Shifting the density of four strictly correlated atoms on 8 sites of a honeycomb lattice

A finite lattice model has four atoms, at most one per site. Along two unit vectors at 60°, the sites are A (4,0), B (2,1), C (3,1), D (1,2), E (3,2), F (4,2), G (1,3), H (0,4):

      A
   B C
  D   E F
   G
  H

The soft-core pair energy 100/(1 + r⁶/64) is rounded to w = 98, 70, 50, 16, 8, 4, 2 at squared distances r² = 1, 3, 4, 7, 9, 12, 16. For 0 ≤ x ≤ 0.6 the mean occupations are ρ = A 0.4, B 0.4, C 0.6 − x, D 0.2 + x, E 1 − x, F 1 − x, G 0.2 + x, H 0.2 + x. A plan is a mixture of configurations (lists of occupied sites) with these means, and V(x) is the least mean repulsion of any plan.

The pair energies are
   B  C  D  E  F  G  H
A 70 98 16 70 50  8  2
B    98 98 70 16 70 16
C       70 98 70 50  8
D          50  8 98 70
E             98 70 16
F                16  4
G                   98

Lower bounds. For a potential u on the sites, let c be the least of repulsion minus summed u over the 70 configurations. Averaging over a plan gives V(x) ≥ c + Σ u_i ρ_i(x), a line of slope u_D + u_G + u_H − u_C − u_E − u_F. Each u below is optimal at the stated x, and a configuration that attains c is in brackets.
1. At x = 0, u = (140, 156, 230, 88, 250, 148, 108, 0) has c = 394 − 728 = −334 (ACEG) and Σuρ = 693.6 − 432x, so V ≥ 359.6 − 432x.
2. At x = 0.6, u = (6, 102, 94, 168, 116, 0, 184, 96) has c = 312 − 474 = −162 (ADEG) and Σuρ = 305.2 + 238x, so V ≥ 143.2 + 238x.
3. Lines 1 and 2 cross at x ≈ 0.32, where u = (34, 80, 148, 86, 178, 62, 114, 0) has c = 312 − 412 = −100 (ADEG) and Σuρ = 414.4 − 188x, so V ≥ 314.4 − 188x.
4. Lines 1 and 3 cross at x ≈ 0.19, where u = (100, 128, 196, 100, 210, 110, 114, 0) has c = 292 − 520 = −228 (ACFG) and Σuρ = 571.6 − 302x, so V ≥ 343.6 − 302x.
5. Lines 2 and 3 cross at x ≈ 0.40, where u = (0, 96, 88, 122, 138, 22, 138, 50) has c = 312 − 398 = −86 (ADEG) and Σuρ = 313.2 + 62x, so V ≥ 227.2 + 62x.
6. Lines 1 and 4 cross at x ≈ 0.12, where u = (136, 164, 230, 100, 246, 144, 116, 0) has c = 394 − 728 = −334 (ACEG) and Σuρ = 691.2 − 404x, so V ≥ 357.2 − 404x.
7. Lines 3 and 4 cross at x ≈ 0.26, where u = (72, 100, 174, 100, 204, 88, 108, 0) has c = 292 − 464 = −172 (ADEF) and Σuρ = 506.8 − 258x, so V ≥ 334.8 − 258x.
8. Lines 3 and 5 cross at x ≈ 0.35, where u = (0, 110, 114, 116, 144, 28, 144, 30) has c = 312 − 404 = −92 (ADEG) and Σuρ = 342.4 + 4x, so V ≥ 250.4 + 4x.
9. Lines 2 and 5 cross at x ≈ 0.48, where u = (0, 96, 88, 162, 138, 22, 178, 90) has c = 312 − 478 = −166 (ADEG) and Σuρ = 337.2 + 182x, so V ≥ 171.2 + 182x.
10. Lines 1 and 6 cross at x ≈ 0.09, where u = (136, 156, 230, 92, 246, 144, 108, 0) has c = 394 − 720 = −326 (ACEG) and Σuρ = 684.8 − 420x, so V ≥ 358.8 − 420x.
11. Lines 3 and 7 cross at x ≈ 0.29, where u = (60, 94, 168, 100, 198, 82, 108, 0) has c = 312 − 466 = −154 (ADEG) and Σuρ = 484 − 240x, so V ≥ 330 − 240x.

Upper bounds. At both ends, and wherever the highest line changes, a plan attains it:
x = 0: 0.4 BCEF + 0.2 ADEF + 0.2 AEFG + 0.2 CEFH costs 0.4·450 + 0.2·292 + 0.2·312 + 0.2·294 = 359.6.
Lines 1 and 10, x = 0.8/12 = 1/15: 4/15 ADEF + 0.2 BCEF + 0.2 BEFH + 2/15 CEFG + 1/15 ACEG + 1/15 ACFG + 1/15 CEFH costs (4/15)·292 + 0.2·450 + 0.2·220 + (2/15)·402 + (1/15)·394 + (1/15)·292 + (1/15)·294 = 330.8.
Lines 10 and 6, x = 1.6/16 = 0.1: 0.3 ADEF + 0.2 BEFH + 0.2 CEFG + 0.1 ACFG + 0.1 BCEF + 0.1 BCEH costs 0.3·292 + 0.2·220 + 0.2·402 + 0.1·292 + 0.1·450 + 0.1·306 = 316.8.
Lines 6 and 4, x = 13.6/102 = 2/15: 1/3 ADEF + 0.2 BEFH + 0.2 CEFG + 2/15 BCEH + 1/15 ACFG + 1/15 BCFG costs (1/3)·292 + 0.2·220 + 0.2·402 + (2/15)·306 + (1/15)·292 + (1/15)·320 = 910/3.
Lines 4 and 7, x = 8.8/44 = 0.2: 0.2 ADEF + 0.2 ADFG + 0.2 BCEH + 0.2 BEFH + 0.2 CEFG costs 0.2·292 + 0.2·196 + 0.2·306 + 0.2·220 + 0.2·402 = 283.2.
Lines 7 and 11, x = 4.8/18 = 4/15: 4/15 ADFG + 4/15 BEFH + 2/15 ADEG + 2/15 BCEH + 1/15 CDEF + 1/15 CEFG + 1/15 CEFH costs (4/15)·196 + (4/15)·220 + (2/15)·312 + (2/15)·306 + (1/15)·394 + (1/15)·402 + (1/15)·294 = 266.
Lines 11 and 3, x = 15.6/52 = 0.3: 0.3 ADFG + 0.3 BEFH + 0.1 ADEG + 0.1 BCEH + 0.1 CDEH + 0.1 CEFG costs 0.3·196 + 0.3·220 + 0.1·312 + 0.1·306 + 0.1·312 + 0.1·402 = 258.
Lines 3 and 8, x = 64/192 = 1/3: 1/3 ADFG + 4/15 BEFH + 2/15 BCEH + 1/15 ADEG + 1/15 CDEH + 1/15 CEGH + 1/15 DEFG costs (1/3)·196 + (4/15)·220 + (2/15)·306 + (1/15)·312 + (1/15)·312 + (1/15)·340 + (1/15)·340 = 3776/15.
Lines 8 and 5, x = 23.2/58 = 0.4: 0.2 ADEG + 0.2 ADFG + 0.2 BEFH + 0.2 BFGH + 0.2 CDEH costs 0.2·312 + 0.2·196 + 0.2·220 + 0.2·220 + 0.2·312 = 252.
Lines 5 and 9, x = 56/120 = 7/15: 1/3 BFGH + 0.2 ADEG + 2/15 ADFG + 2/15 CDEH + 1/15 ADEH + 1/15 BDEH + 1/15 DEFH costs (1/3)·220 + 0.2·312 + (2/15)·196 + (2/15)·312 + (1/15)·224 + (1/15)·320 + (1/15)·246 = 3842/15.
Lines 9 and 2, x = 28/56 = 0.5: 0.3 BFGH + 0.2 ADFG + 0.1 ADEG + 0.1 ADEH + 0.1 BDEH + 0.1 CDEH + 0.1 DEGH costs 0.3·220 + 0.2·196 + 0.1·312 + 0.1·224 + 0.1·320 + 0.1·312 + 0.1·402 = 262.2.
x = 0.6: 0.2 ADFG + 0.2 ADGH + 0.2 BDEH + 0.2 BFGH + 0.2 DEGH costs 0.2·196 + 0.2·292 + 0.2·320 + 0.2·220 + 0.2·402 = 286.
Mixing neighbouring plans attains it in between, so V is exact throughout. Its greatest sag below its end-to-end chord is 66.98, and relative to that the largest gap was 50% with 2 lines, 20% with 3 or 4, 4.4% with 5 to 7, 1.9% with 8 and 0.67% with 9 or 10.

At a kink two potentials are optimal, so their difference stops a combination of counts n from fluctuating:
x | slope | in every optimal plan
1/15 | −432 → −420 | n(D) − n(AEF) = −2
0.1 | −420 → −404 | n(BDG) = 1
2/15 | −404 → −302 | 18n(DH) + 17n(G) + n(CF) = 19, and also n(DGH) = 1
0.2 | −302 → −258 | 14n(DH) + 11n(EG) + 3n(CF) = 28, and also n(ABCF) = 2
4/15 | −258 → −240 | n(DGH) − n(A) = 1
0.3 | −240 → −188 | 13n(G) + 10n(H) + 3n(BD) − 3n(A) = 13, and also n(GH) = 1
1/3 | −188 → 4 | n(BDGH) = 2
0.4 | 4 → 62 | 13n(H) + 6n(D) + 3n(A) − 4n(B) − 10n(C) = 9, and also n(AH) = 1
7/15 | 62 → 182 | n(DGH) = 2
0.5 | 182 → 238 | n(EF) = 1
For any bias b between −188 and 4, V(x) − bx is least at x = 1/3.